An entropy bound for a polygonal well

(a) A particle in the plane has H = −∇² + N (ħ²/2m = 1), where N = max[|y − 3x|, |−3x − 2y|, |−2x − 2y|]. Enclose its lowest energy E₀.
(b) As in (a), with N = max[|−6x|, |−3x − 2y|, |−2x − 2y|, |3x − y|].

Bounds are rounded outwards (lower ones down, upper ones up). Percentage gaps come from the rounded numbers as printed.

(a) Cut the polygon N ≤ 1 into triangles from the origin, which come in opposite pairs. Half of the polygon's sides are
  y − 3x = 1 from (−1/8, 5/8) to (−1/3, 0): area 5/48, |∇N|² = 10
  −3x − 2y = 1 from (−1/3, 0) to (0, −1/2): area 1/12, |∇N|² = 13
  −2x − 2y = 1 from (0, −1/2) to (1/8, −5/8): area 1/32, |∇N|² = 8
So its area is A = 2(5/48 + 1/12 + 1/32) = 7/16, and |∇N|² has the mean μ = 2(25/24 + 13/12 + 1/4)/(7/16) = 76/7.

The logarithmic Sobolev inequality and Gibbs's principle give βE₀ ≥ 2 + ln(πβ/Z) for every β > 0, where Z = ∫exp(−βN) = 2A/β². The best β makes the right side 3. The logarithmic Sobolev bound is E₀ ≥ 3(π/(2eA))^(1/3) = 3(8π/(7e))^(1/3) > 3.29.

The state exp(−aN²/2) has the energy μa + √(π/(4a)). The best width of the trial state gives E₀ ≤ 3(πμ/16)^(1/3) = 3(19π/28)^(1/3) < 3.87.

So 3.29 ≤ E₀ ≤ 3.87, a gap of 15% of the upper bound. A grid gives about 3.47 (uncertified).

(b) Half of the polygon's sides are
  −6x = 1 from (−1/6, 1/2) to (−1/6, −1/4): area 1/16, |∇N|² = 36
  −3x − 2y = 1 from (−1/6, −1/4) to (0, −1/2): area 1/24, |∇N|² = 13
  −2x − 2y = 1 from (0, −1/2) to (1/8, −5/8): area 1/32, |∇N|² = 8
  3x − y = 1 from (1/8, −5/8) to (1/6, −1/2): area 1/48, |∇N|² = 10
So its area is A = 2(1/16 + 1/24 + 1/32 + 1/48) = 5/16, and |∇N|² has the mean μ = 2(9/4 + 13/24 + 1/4 + 5/24)/(5/16) = 104/5.

The logarithmic Sobolev bound is E₀ ≥ 3(π/(2eA))^(1/3) = 3(8π/(5e))^(1/3) > 3.68.

The best width of the trial state gives E₀ ≤ 3(πμ/16)^(1/3) = 3(13π/10)^(1/3) < 4.80.

So 3.68 ≤ E₀ ≤ 4.80, a gap of 23% of the upper bound. A grid gives about 4.16 (uncertified).